Bounds on the lowest ²Σ⁺ and ⁴Σ⁺ levels of LiHe₂⁴⁺ (line with spacings R and 3R/2, R = 1 bohr)

Three electrons move in the continuum around fixed nuclei: Li, He(1) and He(2) lie on a line in that order, with spacings R and 3R/2, where R = 1. In atomic units Ĥ = h₁ + h₂ + h₃ + 1/r₁₂ + 1/r₁₃ + 1/r₂₃, with h = −∇²/2 − 3/r_Li − 2/r_He(1) − 2/r_He(2). Energies omit the nuclear repulsion, 6/1 + 4/1.5 + 6/2.5 ≈ 11.067. The point group is C∞v, of whose rotations about the z axis only multiples of 45° are used to sort the states. In each of the sectors ²Σ⁺ (totally symmetric) and ⁴Σ⁺, the levels are E₀ ≤ E₁ ≤ …, with each multiplet counted once. Enclose E₀.

Bounds are rounded outwards (lower ones and ρ down, upper ones up). Percentage gaps come from the printed numbers.

The simplest bound unites the centres. With the hydrogen-like g_A = −∇²/2 − 7/r_A, h = (3/7)g_Li + (2/7)g_He(1) + (2/7)g_He(2), so dropping the repulsion and filling each g's shells gives at least −55.125 for doublets (1s² 2s) and −36.75 for quartets (1s 2s 2p). The states of h below −1.1 are counted by the eigenvalues above 1 of its Birman–Schwinger kernel. Expanding that in 1950 Sturmians, with a bound on the rest, shows that eigenvalue number 32 is at most 0.985, so there are only 31: 11×σ + 6×π + 3×δ + φ. Gaussian orbitals |i⟩ approximate those, and 2×π + 3×σ more allow for correlation. Bounds on their residuals prove h ≥ Σ eᵢ|i⟩⟨i| − 1.1(1 − P), where P projects on all 38. These are the main ones used below, with their radius about the centre of charge, their mean inverse distance from each kind of centre (which shows where they sit) and their e:

orbital | √⟨r²⟩ | ⟨1/r_Li⟩ | ⟨1/r_He(1)⟩ | ⟨1/r_He(2)⟩ | e
1σ | 1.00 | 2.71 | 1.33 | 0.45 | −7.541
2σ | 0.968 | 1.27 | 1.84 | 0.83 | −5.444
3σ | 1.54 | 0.63 | 0.97 | 1.90 | −4.301
1π | 1.38 | 0.88 | 0.91 | 0.50 | −3.490
4σ | 1.9 | 0.82 | 0.68 | 0.44 | −2.870
5σ | 2.2 | 0.66 | 0.68 | 0.47 | −2.349
6σ | 2.1 | 0.69 | 0.72 | 0.79 | −2.085
1δ | 2.1 | 0.52 | 0.56 | 0.42 | −2.075
1φ | 3.2 | 0.35 | 0.37 | 0.32 | −1.341

Without repulsion a configuration has its bare energy, the sum of its e. Bazley's projection restores part of the repulsion: by Cauchy–Schwarz, 1/r₁₂ is at least the operator that is (Q r₁₂ Q)⁻¹ on a set Q of orbital pairs and 0 elsewhere. One use of it is to split Ĥ into pairs, as half the sum of hᵢ + hⱼ + 2/rᵢⱼ. Each term is then above −11.545 (³Σ⁺) as a triplet and −12.373 (¹Σ⁺) as a singlet. That gives (3/4)(−11.545 − 12.373) ≥ −17.939 for doublets, which have on average 3/2 pairs of each kind, and (3/2)(−11.545) ≥ −17.318 for quartets, whose three pairs are all triplets. With the three projected repulsions kept together, a state with an electron outside P is only known to lie above the other two electrons' bound plus that electron's −1.1. That is a ceiling on the bounds, at −13.629 − 1.1 = −14.729 for doublets and −12.219 − 1.1 = −13.319 for quartets. With all pairs in Q, the sectors with the lowest bounds are:

sector | lowest configuration | bare | configurations | E₀ ≥
²Σ⁺ | (1σ)² 2σ | −7.541 − 7.541 − 5.444 = −20.526 | 2189 | −17.496
²Π | (1σ)² 1π | −7.541 − 7.541 − 3.490 = −18.572 | 3086 | −15.686
²Δ | (1σ)² 1δ | −7.541 − 7.541 − 2.075 = −17.157 | 2243 | −14.788
²Φ | (1σ)² 1φ | −7.541 − 7.541 − 1.341 = −16.423 | 1483 | ceiling
⁴Σ⁺ | 1σ 2σ 3σ | −7.541 − 5.444 − 4.301 = −17.286 | 906 | −15.359
⁴Π | 1σ 2σ 1π | −7.541 − 5.444 − 3.490 = −16.475 | 1444 | −14.353
⁴Δ | 1σ 2σ 1δ | −7.541 − 5.444 − 2.075 = −15.060 | 1030 | −13.385
⁴Σ⁻ | 1σ (1π)² | −7.541 − 3.490 − 3.490 = −14.521 | 710 | ceiling
⁴Φ | 1σ 2σ 1φ | −7.541 − 5.444 − 1.341 = −14.326 | 674 | ceiling

The next bare energies in ²Σ⁺ are (1σ)² 3σ at −19.383, 1σ (2σ)² at −18.429 and (1σ)² 4σ at −17.952. The next bare energies in ⁴Σ⁺ are 1σ 2σ 4σ at −15.855, 1σ 2σ 5σ at −15.334 and 1σ 2σ 6σ at −15.070. With Q limited to pairs of the lowest orbitals (37 s in all), the ceiling and the first two levels' bounds are:

orbitals | ²Σ⁺ ceiling | E₀ ≥ | E₁ ≥ | ⁴Σ⁺ ceiling | E₀ ≥ | E₁ ≥
2 | −14.883 | −18.085 | −17.682 | −13.382 | −16.584 | −15.153
3 | −14.873 | −17.697 | −16.886 | −13.358 | −15.485 | −15.129
5 | −14.866 | −17.690 | −16.879 | −13.358 | −15.485 | −15.129
8 | −14.838 | −17.657 | −16.847 | −13.352 | −15.474 | −14.602
12 | −14.828 | −17.632 | −16.797 | −13.342 | −15.425 | −14.131
18 | −14.819 | −17.621 | −16.781 | −13.341 | −15.417 | −14.032
31 | −14.814 | −17.611 | −16.764 | −13.338 | −15.404 | −14.025
34 | −14.763 | −17.553 | −16.705 | −13.329 | −15.390 | −14.002
38 | −14.729 | −17.496 | −16.627 | −13.319 | −15.359 | −13.983

For a normalized ψ of K symmetrized correlated Gaussians, λ = ⟨Ĥ⟩ is an upper bound and r = (Ĥ − λ)ψ is the residual. If λ < ρ ≤ E₁, then (Ĥ − E₀)(Ĥ − ρ) ≥ 0, which gives Temple's E₀ ≥ λ − ‖r‖²/(ρ − λ). Even with half its kinetic energy, h is certified to stay above −13.4. So with T the electrons' kinetic energy and any s > 0, Ĥ + c ≥ (T + s)/2 for c = 40.2 + s/2. Dividing the product by Ĥ + c discounts the residual's short wavelengths, and gives the weighted bound E₀ ≥ λ − μ(ρ + c)/(ρ − λ) for a certified μ ≥ 2⟨r|(T + s)⁻¹|r⟩. Both norms are rounded up far enough to cover the rounding of λ.

²Σ⁺ has ρ = −16.627, s = 10 and c = 45.2:

K | λ | ‖r‖² | μ | Temple's bound | weighted bound | seconds
4 | −16.874 | 37.7 | 0.528 | −169.6 | −77.954 | 0.3
8 | −17.108 | 30.4 | 0.314 | −80.4 | −35.761 | 0.7
16 | −17.245 | 24.5 | 0.148 | −56.9 | −24.088 | 1.7
32 | −17.302 | 15.6 | 0.0565 | −40.5 | −19.694 | 4.0
64 | −17.324 | 8.35 | 0.0164 | −29.4 | −17.997 | 12
128 | −17.331 | 4.54 | 0.00425 | −23.78 | −17.504 | 43
256 | −17.3325 | 2.45 | 0.000895 | −20.81 | −17.3688 | 180

In the last row ρ − λ = 0.7055, so the weighted bound subtracts 0.000895·28.573/0.7055 ≤ 0.0363.

⁴Σ⁺ has ρ = −13.983, s = 10 and c = 45.2:

K | λ | ‖r‖² | μ | Temple's bound | weighted bound | seconds
4 | −14.976 | 36.6 | 0.464 | −51.9 | −29.563 | 0.3
8 | −15.147 | 27.2 | 0.211 | −38.6 | −20.806 | 0.5
16 | −15.241 | 16.5 | 0.0845 | −28.4 | −17.338 | 1.1
32 | −15.279 | 10.8 | 0.0274 | −23.62 | −15.939 | 3.4
64 | −15.292 | 6.52 | 0.00832 | −20.28 | −15.491 | 11
128 | −15.2952 | 3.56 | 0.00207 | −18.01 | −15.3445 | 34
256 | −15.29610 | 1.59 | 0.000394 | −16.51 | −15.30547 | 170

In the last row ρ − λ = 1.31310, so the weighted bound subtracts 0.000394·31.217/1.31310 ≤ 0.00937.

Here are the lower bounds together. In brackets is each one's gap to the best upper bound, relative to the ionization energy (the ion's ground energy, from a separate trial function, less this level's upper bound: −13.514 + 17.332 = 3.818 for ²Σ⁺) and the mean electron repulsion (1.921 for ⁴Σ⁺).

method | ²Σ⁺ | ⁴Σ⁺
united centres | −55.125 (990%) | −36.75 (1117%)
bare | −20.526 (84%) | −17.286 (104%)
pairs | −17.939 (16%) | −17.318 (105%)
Bazley, 38 orbitals | −17.496 (4.3%) | −15.359 (3.3%)
Temple | −20.81 (91%) | −16.51 (63%)
weighted | −17.3688 (0.95%) | −15.30547 (0.49%)
E₀ ∈ | [−17.3688, −17.3325] | [−15.30547, −15.29610]

⁴Σ⁺ − ²Σ⁺ is in [2.02703, 2.07270], and the first row whose bound on ⁴Σ⁺ proves that order is "bare". Adding at least 11.066 for the centres puts ²Σ⁺ above −6.303, at least 2.919 above separated ground-state Li⁺ + He⁺ + He²⁺ (at most −(3 − 5/16)² − 2 ≤ −9.222, by a screened 1s² trial function). Adding at least 11.066 for the centres puts ⁴Σ⁺ above −4.240, at least 4.260 above separated ground-state Li²⁺ + He⁺ + He⁺ (−9/2 − 2 − 2 = −8.5). The lowest doublet is ²Σ⁺, as the same methods give ²Π ≥ −15.686, ²Δ ≥ −14.788 and at least −14.729 in every other sector. The lowest quartet is ⁴Σ⁺, as the same methods give ⁴Π ≥ −14.353, ⁴Δ ≥ −13.385 and at least −13.319 in every other sector. The last trial functions have these means, which are not bounds (Σ runs over the electrons or their pairs, and equivalent centres are averaged):

state | kinetic energy | r₁₂ | Σ1/rᵢⱼ | Σ1/r_Li | Σ1/r_He(1) | Σ1/r_He(2)
²Σ⁺ | 9.399 | 1.59 | 2.723 | 5.653 | 3.786 | 2.462
⁴Σ⁺ | 10.643 | 1.89 | 1.921 | 4.502 | 3.995 | 3.182